Classical spins with compass terms on the NbO net, with J₁, K₁ and J₃

The infinite NbO net consists of the integer points (x, y, z) with one or two odd coordinates, with metric R² = x² + y² + z². Each site has a classical unit vector S in three dimensions, and each pair of class 1 has the energy J₁ S·S′ + K₁(n·S)(n·S′) and each pair of class 3 has the energy J₃ S·S′. For the separation (x, y, z) from S to S′, n is the shortest integer vector along it.

class | R² | example | pairs per site
1 | 1 | (1,0,0) to (1,1,0) | 2
3 | 3 | (1,1,0) to (0,0,1) | 4

Bound the ground-state energy per site, E₀, for (J₁, K₁, J₃) = (−4, 3, 2), (3, 6, −2), (−1, 6, −1) and (1, −4, 2).

Decimal bounds are rounded outwards (lower ones down, upper ones up). Gaps come from the printed bounds.

The Luttinger–Tisza method relaxes |S| = 1 on every site to ⟨|S|²⟩ = 1 on average. The energy is then a quadratic form in Fourier modes, so E₀ ≥ min λ(k), where λ is the lowest eigenvalue of Λ = ½ Σ M e^(ik·r), summed over the separations r from one sublattice to another, with M the matrix of a bond S·MS′. Here k·r = ux + vy + wz, and the sublattices are those of (0,0,1), (0,1,0) and (1,0,0). The nonzero upper entries are
Λ(1x,1x) = Λ(1y,1y) = Λ(1z,1z) = Λ(2x,2x) = Λ(2y,2y) = Λ(2z,2z) = Λ(3x,3x) = Λ(3y,3y) = Λ(3z,3z) = 4J₃ cos u cos v cos w
Λ(1x,2x) = J₁ cos u + K₁ cos u
Λ(1x,3x) = Λ(1z,3z) = J₁ cos v
Λ(1y,2y) = Λ(1z,2z) = J₁ cos u
Λ(1y,3y) = J₁ cos v + K₁ cos v
Λ(2x,3x) = Λ(2y,3y) = J₁ cos w
Λ(2z,3z) = J₁ cos w + K₁ cos w

Symmetric points of the zone, with some exact eigenvalues, are:
k₁ = (0°, 0°, 0°): 4J₃ − J₁ − K₁ (×3), and six more
k₂ = (180°, 0°, 0°): J₁ + K₁ − 4J₃ (×3), and six more
k₃ = (90°, 90°, 0°): −J₁ − K₁, −J₁ (×2), 0 (×3), J₁ (×2), J₁ + K₁
k₄ = (90°, 90°, 90°): 0 (×9)

For (−4, 3, 2), the largest singular value of M is 4 in class 1 and 2 in class 3, so term by term E₀ ≥ −2·4 − 4·2 = −16.
In floating point, λ = 1.8211, −13.1789, −4, 0 at the symmetric points. The least found is −13.1789, at k₂. A grid of N steps along each reciprocal period misses at most B(2π/N)²/8, where B sums bounds on Λ's second derivatives in those phases. With B = 18, the grids N = 8, 64, 8192 (refined only where needed, in interval arithmetic) each have the least λ = −13.1789, and so prove E₀ ≥ −14.6, −13.201, −13.1790, in 0.2 s.
Noncoplanar spins, optimized in the 6-site cell with periods (2,0,0), (0,2,0), (0,0,2) (directions not listed), have energies per site, coupling by coupling, of (−3.8108, −1.3681, −8) and E ≤ −13.1789. So −13.1790 ≤ E₀ ≤ −13.1789. Relative to the size of the upper bound, the gaps were 21% (terms) and 0.00076% (Luttinger–Tisza, all from the grid and rounding).

For (3, 6, −2), the largest singular value of M is 9 in class 1 and 2 in class 3, so term by term E₀ ≥ −2·9 − 4·2 = −26.
Here λ = −17, −2.6847, −9, 0 at the symmetric points. The least found is −17, at k₁. With B = 21, the grids N = 8, 64, 8192 each have the least λ = −17, and so prove E₀ ≥ −18.7, −17.026, −17.0001, in 0.7 s.
Coplanar spins with periods (1,1,1), (1,−1,1), (−1,1,1), pointing along [0,1,1] at (1,0,0); [−1,0,−1] at (0,1,0); [1,−1,0] at (0,0,1), have energies (−3, −6, −8) and E = −17. So −17.0001 ≤ E₀ ≤ −17. The gaps were 53% (terms) and 0.00059% (Luttinger–Tisza, all from the grid and rounding).

For (−1, 6, −1), the largest singular value of M is 5 in class 1 and 1 in class 3, so term by term E₀ ≥ −2·5 − 4·1 = −14.
Here λ = −9, −1.3723, −5, 0 at the symmetric points. The least found is −9, at k₁. With B = 21/2, the grids N = 8, 64, 8192 each have the least λ = −9, and so prove E₀ ≥ −9.81, −9.013, −9.0001, in 0.7 s.
Coplanar spins with periods (1,1,1), (1,−1,1), (−1,1,1), pointing along [0,1,−1] at (1,0,0); [1,0,1] at (0,1,0); [−1,−1,0] at (0,0,1), have energies (1, −6, −4) and E = −9. So −9.0001 ≤ E₀ ≤ −9. The gaps were 56% (terms) and 0.0011% (Luttinger–Tisza, all from the grid and rounding).

For (1, −4, 2), the largest singular value of M is 3 in class 1 and 2 in class 3, so term by term E₀ ≥ −2·3 − 4·2 = −14.
Here λ = 4.4384, −11, −3, 0 at the symmetric points. The least found is −11, at k₂. With B = 15, the grids N = 8, 64, 8192 each have the least λ = −11, and so prove E₀ ≥ −12.2, −11.019, −11.0001, in 0.2 s.
Coplanar spins with periods (2,0,0), (0,2,0), (0,0,2), pointing along [0,1,1] at (1,0,0); [1,0,−1] at (0,1,0); [−1,−1,0] at (0,0,1); [1,1,0] at (1,1,0); [−1,0,1] at (1,0,1); [0,−1,−1] at (0,1,1), have energies (1, −4, −8) and E = −11. So −11.0001 ≤ E₀ ≤ −11. The gaps were 27% (terms) and 0.00091% (Luttinger–Tisza, all from the grid and rounding).